The Neumann gap of a polyomino of 19 squares

· A B · C D ·
· E F G H I ·
· J · K · L M
N O P Q · R ·
· · · S · · ·

With ∂ψ/∂n = 0 on the boundary of these 19 unit squares, the continuum −∇² has λ₁ = 0. Bound λ₂. Does the Payne–Weinberger bound for convex regions survive?

Bounds are rounded outwards (lower ones down, upper ones up). Widths and ratios come from the printed bounds.

Let m be the mean of ψ on a square. Over adjacent pairs, Σ(m − m′)² ≤ ∫|∇ψ|², and the variance within the squares is at most ∫|∇ψ|²/π². Adding the variances between and within them gives 1/λ₂ ≤ 1/a + 1/π², where a is the gap of the squares' graph Laplacian.

Dropping AE, DI and JO leaves a tree. Join every pair of squares by its path. By Cauchy–Schwarz, 19/a is at most the largest total length of the paths through one link.

link | smaller side | sizes | each side's summed distances to it | total length
GH | CDHILMR | 7, 12 | 12, 29 | 7×12 + 12×12 + 7×29 = 431
GK | KNOPQS | 6, 13 | 12, 30 | 6×13 + 13×12 + 6×30 = 414
KQ | NOPQS | 5, 14 | 7, 43 | 5×14 + 14×7 + 5×43 = 383
FG | ABEFJ | 5, 14 | 6, 37 | 5×14 + 14×6 + 5×37 = 339
HI | ILMR | 4, 15 | 5, 44 | 4×15 + 15×5 + 4×44 = 311
PQ | NOP | 3, 16 | 3, 58 | 3×16 + 16×3 + 3×58 = 270
IL | LMR | 3, 16 | 2, 59 | 3×16 + 16×2 + 3×59 = 257
OP | NO | 2, 17 | 1, 74 | 2×17 + 17×1 + 2×74 = 199
BF | AB | 2, 17 | 1, 54 | 2×17 + 17×1 + 2×54 = 159
EF | EJ | 2, 17 | 1, 54 | 2×17 + 17×1 + 2×54 = 159
CH | CD | 2, 17 | 1, 50 | 2×17 + 17×1 + 2×50 = 151
NO | N | 1, 18 | 0, 91 | 18 + 91 = 109
LM | M | 1, 18 | 0, 76 | 18 + 76 = 94
LR | R | 1, 18 | 0, 76 | 18 + 76 = 94
AB | A | 1, 18 | 0, 71 | 18 + 71 = 89
EJ | J | 1, 18 | 0, 71 | 18 + 71 = 89
CD | D | 1, 18 | 0, 67 | 18 + 67 = 85
QS | S | 1, 18 | 0, 63 | 18 + 63 = 81

So a ≥ 19/431 and λ₂ ≥ 0.0438. The full Laplacian has the diagonal (2, 2, 2, 2, 3, 3, 3, 3, 3, 2, 2, 3, 1, 1, 3, 2, 3, 1, 1). With 0.0874 taken off it, the pivots are 1.91, 1.39, 1.91, 1.39, 2.19, 1.33, 2.16, 1.73, 1.10, 1.00, 1.09, 1.84, 0.369, 0.913, 0.613, 0.282, −8.95, 0.241, 0.00051. Only Q's is negative, so a > 0.0874 and λ₂ ≥ 0.0866. From above, try a bilinear ψ with these corner values:

  ·  −9  −8  −8  10  11  12   ·
  ·  −9  −8  −5   6  11  13   ·
  · −10  −9  −4   1  14  18  20
−13 −12 −11  −8  −7  20  20  20
−13 −13 −11 −10 −10  21  21   ·
  ·   ·   · −10 −10   ·   ·   ·

Summed from A to S, ∫|∇ψ|² = (6 + 36 + 94 + 16 + 12 + 100 + 444 + 556 + 154 + 30 + 286 + 136 + 16 + 4 + 16 + 34 + 40 + 6 + 0)/6 = 331, ∫ψ² = (2604 + 1908 + 3292 + 4978 + 2922 + 1570 + 222 + 2566 + 7132 + 3984 + 868 + 11728 + 13696 + 5854 + 4978 + 3616 + 2776 + 15132 + 3600)/36 = 15571/6 and ∫ψ = 5/4. Without its mean, ψ gives λ₂ ≤ 0.128. On triangles of diameter h, Crouzeix–Raviart elements with Liu's correction, and conforming linear ones, give these lower and upper bounds:

h | edges | lower | upper | width/upper | time
1 | 131 | 0.096 | 0.132 | 27% | 8 ms
1/2 | 490 | 0.105 | 0.120 | 13% | 20 ms
1/4 | 1892 | 0.1095 | 0.1154 | 5.1% | 30 ms
1/8 | 7432 | 0.1112 | 0.1136 | 2.1% | 0.2 s (also bounding λ₃ to λ₆)

The farthest corners are 7 apart across and 2 in height. For a convex region, Payne and Weinberger would give λ₂ ≥ π²/53 = 0.186. Here that is false: it is 1.64 times the upper bound 0.1136, and the bilinear trial state already refutes it.